TE gap above band 6 of a rectangular photonic crystal of round holes, with plane group pg

Light in the plane of an infinite crystal obeys −∇·(∇H/ε) = (2πν)² H, for the field perpendicular to the plane, where ν is 1 over the vacuum wavelength. The cell is spanned by perpendicular vectors of lengths 1 and 1.5. With centres in fractional coordinates, ε = 1 in discs of radius 0.27 centred at (0.4, 1/4) and (0.6, 3/4); ε = 1 in discs of radius 0.21 centred at (0.1, 0.9) and (0.9, 0.4); and ε = 12 elsewhere. Bound max ν₆(k) and min ν₇(k) over the Brillouin zone.

Bounds, including that on |k|, are rounded outwards (lower ones down, upper ones up). So are the percentages that bound gap/midgap, which come from the printed bounds on ν.

Wave vectors are listed in the reciprocal basis, so exp(2πi G·r) is periodic for integers G = (h, j), and |G|² = h² + (4/9)j². The discs fill f = 2×π×0.27²/1.5 ≈ 0.3054 and 2×π×0.21²/1.5 ≈ 0.1847 of the cell. So 1/ε has mean 0.5326 and Fourier coefficients (11/12) × Σ f F S, where F = 2J₁(x)/x at x = 2π|G| × radius, and S is the mean of exp(−2πi G·r) over the centres. These are the first few, with each entry calculated from unrounded values:

G | G² | x | F | S | coefficient
(0, 1) | 4/9 | 1.13, 0.88 | 0.848, 0.906 | 0, 0 | 0
(1, 0) | 1 | 1.70, 1.32 | 0.681, 0.798 | −0.809, 0.809 | −0.0449
(1, 1) | 13/9 | 2.04, 1.59 | 0.563, 0.717 | −0.588, 0.345 − 0.476i | −0.0507 − 0.0577i
(0, 2) | 16/9 | 2.26, 1.76 | 0.483, 0.660 | −1, 0.309 + 0.951i | −0.1007 + 0.1063i
(1, 2) | 25/9 | 2.83, 2.20 | 0.283, 0.506 | 0.809, 0.25 + 0.769i | 0.0856 + 0.0659i
(2, 0) | 4 | 3.39, 2.64 | 0.107, 0.348 | 0.309, 0.309 | 0.0275
(0, 3) | 4 | 3.39, 2.64 | 0.107, 0.348 | 0, 0 | 0

Write [g] for a function's matrix in the kept plane waves. Ritz's method, with [1/ε], gives upper bounds. By Cauchy–Schwarz, multiplication by a positive g is at least the operator that is [1/g]⁻¹ on those waves and 0 on the rest. Apply that to g = 1/ε − 1/c, with a constant c > 12. The omitted waves then decouple and see ε = c. So replacing [1/ε] by 1/c + [1/g]⁻¹ gives lower bounds, so long as each omitted wave has |k + G|² ≥ cν².

Symmetry and time reversal leave 1/4 of the zone, a quadrilateral with corners Γ = (0, 0), Y = (0, 1/2), X = (1/2, 0) and S = (1/2, 1/2). There |k| ≤ 0.601, so c = (least omitted |G| − 0.601)²/0.58², rounded down, serves up to ν = 0.58. The usual inverse rule, [ε]⁻¹, is the limit c → ∞, which has no such guarantee. Where a coarse search puts the edges:

waves | next G² | c | ν₆ at Γ | ν₇ at Γ | ν₇ by the inverse rule | time
19 | 40/9 | 6.75 | ≤ 0.781, no lower bound | ≤ 0.786, no lower bound | 0.505 | 4 ms
61 | 13 | 26.8 | [0.448, 0.567] | [0.498, 0.619] | 0.516 | 16 ms
199 | 388/9 | 105 | [0.460, 0.508] | [0.516, 0.563] | 0.518 | 0.1 s
599 | 128 | 341 | [0.462, 0.483] | [0.519, 0.544] | 0.520 | 2.3 s

With 599 waves, the symmetry points and corners have:

k | vacuum ν² | ν₆ | ν₇
Γ | 0, 4/9 (×2), 1 (×2), 13/9 (×4) | [0.462, 0.483] | [0.519, 0.544]
Y | 1/9 (×2), 1 (×2), 10/9 (×4) | [0.430, 0.455] | [0.530, 0.558]
X | 1/4 (×2), 25/36 (×4), 73/36 (×4) | [0.437, 0.463] | [0.547, 0.572]
S | 13/36 (×4), 5/4 (×4) | [0.450, 0.475] | [0.541, 0.567]

The quadratic form is convex in k. So on a triangle, the top Ritz value in the centre's six lowest states is greatest at a corner, and bounds ν₆ from above. Five triangles give ν₆ ≤ 0.514:

corners | its ν there
Γ, Y, (1/4, 1/4) | 0.503, 0.482, 0.506
Γ, (1/4, 0), (1/4, 1/4) | 0.500, 0.483, 0.495
(1/4, 0), X, (1/4, 1/4) | 0.481, 0.474, 0.502
(1/4, 1/4), Y, S | 0.498, 0.511, 0.514
(1/4, 1/4), X, S | 0.502, 0.481, 0.512

For ν₇, take the lower-bound form, replace it by its tangent in k at the centre, and add a large penalty, of rank six, on its own six lowest states there. The least eigenvalue is then at most ν₇², and concave in k, so it's least at a corner. Five triangles give ν₇ ≥ 0.501:

corners | its ν there
Γ, Y, (1/4, 1/4) | 0.505, 0.511, 0.520
Γ, (1/4, 0), (1/4, 1/4) | 0.505, 0.532, 0.523
(1/4, 0), X, (1/4, 1/4) | 0.533, 0.539, 0.521
(1/4, 1/4), Y, S | 0.521, 0.501, 0.518
(1/4, 1/4), X, S | 0.524, 0.534, 0.515

Now bisect the worst cell repeatedly, each half keeping its parent's bound if that is better.

triangles | max ν₆ ≤ | min ν₇ ≥ | gap/midgap ≥ | time
2 + 2 | 0.582 | 0.475 | not proved | 3.1 s
5 + 5 | 0.514 | 0.501 | not proved | 9.6 s
20 + 20 | 0.494 | 0.517 | 4.5% | 34 s
80 + 80 | 0.485 | 0.519 | 6.7% | 150 s

So 0.485 < ν < 0.519 has no TE mode. Conversely ν₆ ≥ 0.462 at Γ and ν₇ ≤ 0.544 there too, which encloses both edges and limits the ratio to 16.4%. Before rounding, the cutoff's uncertainty in those two levels makes up nearly all of the enclosures' combined width. Those two Ritz states hold 87% and 79% of their electric energy where ε = 12.

With 293 waves and other sizes:

radius | max ν₆ | min ν₇
0.24, 0.18 | [0.423, 0.442] | [0.464, 0.494]
0.26, 0.2 | [0.446, 0.475] | [0.498, 0.533]
0.28, 0.22 | [0.477, 0.545] | [0.538, 0.578]
0.3, 0.24 | [0.530, 0.633] | [0.585, 0.637]